Ground state of 21 particles with the logarithmic repulsion −ln r in a 2D Mexican-hat trap

21 identical classical particles move in 2 dimensions, each with the energy U = ρ⁴/4 − ρ² at distance ρ from the centre. Each of the 210 pairs adds v = −ln r, with r the straight-line distance. Enclose the lowest energy E₀ over all configurations.

Bounds are rounded outwards (lower ones down, upper ones up). Gaps come from the printed bounds.

The tangent in r² at r = 3.01 gives v ≥ −0.60195 − 0.055188r² (rounded outwards). As Σ_pairs r² ≤ 21 Σρ², each particle is left with U − 1.158948ρ² ≥ −4.6611, and E₀ ≥ −224.3. A regular 21-gon at ρ = 2.08 has the distances 0.62, 1.226, 1.805, 2.343, 2.83, 3.252, 3.603, 3.872, 4.056, 4.148. Unrounded, they give v = 0.47801, −0.20390, −0.59054, −0.85161, −1.0401, −1.1794, −1.2817, −1.3539, −1.4001, −1.4227, with U = 0.353034, so E₀ ≤ −178.351.

The best of 600 numerical descents (21 mirror lines), with its particles grouped by ρ, and with distances and energies from the unrounded positions:
particles | ρ | azimuths φ (°) | nearest r | ΣU | Σv within
21 | 2.078 | 0 17 34 51 69 86 103 120 137 154 171 189 206 223 240 257 274 291 309 326 343 | 0.619 | 7.1754 | −185.5272
The total, verified and rounded up, gives E₀ ≤ −178.351.

Let K(x, x′) = Σ_m K_m(ρ, ρ′) cos m(φ − φ′). If each K_m is a positive semidefinite form in a few functions of ρ, then Σ_ij K, with i = j included, is a sum of squares. Subtracting it and sharing the one-body terms among the pairs gives E₀ ≥ 210 min [v − 2K(x, x′) + W(x) + W(x′)] with W = [U − K(x, x)]/20. With functions adapted to the trial configuration above, a semidefinite program picks K at sampled positions, and the minimum is then bounded rigorously on small cells, and far out by the growth of U. Its dual, the relaxed optimum, is a pair distribution that no configuration need have. The table gives its (uncertified) particle count and mean ρ. Gaps are relative to 21a|v′(a)| = 21.0, with a = 0.619 the median nearest distance.
functions for m = 0, 1, … | relaxed optimum | lower bound | gap | seconds
3 2 1 1 1 | 21 at 2.08 | −188.6 | 49% | 5.0
4 2 2 2 1 1 1 1 | 21 at 2.08 | −181.95 | 17% | 4.7
5 4 3 3 3 2 2 1 1 1 1 1 | 21 at 2.08 | −179.076 | 3.5% | 6.6
7 6 5 5 4 4 3 3 3 2 2 2 2 1 1 1 1 | 21 at 2.07 | −178.471 | 0.57% | 9.8
10 8 7 7 7 6 6 5 5 4 4 4 3 3 3 2 2 2 2 1 1 1 1 | 21 at 2.08 | −178.370 | 0.090% | 27

A harmonic costs nothing on a thin ring where its own sum vanishes. On the trial's largest row, the unrounded angles give Σ_ij cos m(φ − φ′) = 0 for m = 1 to 14. Most of the best kernel's gap of 0.019 is lost in passing from sampled positions to whole cells.

In all, −178.370 ≤ E₀ ≤ −178.351, a gap of 0.090% against the tangent's 219%.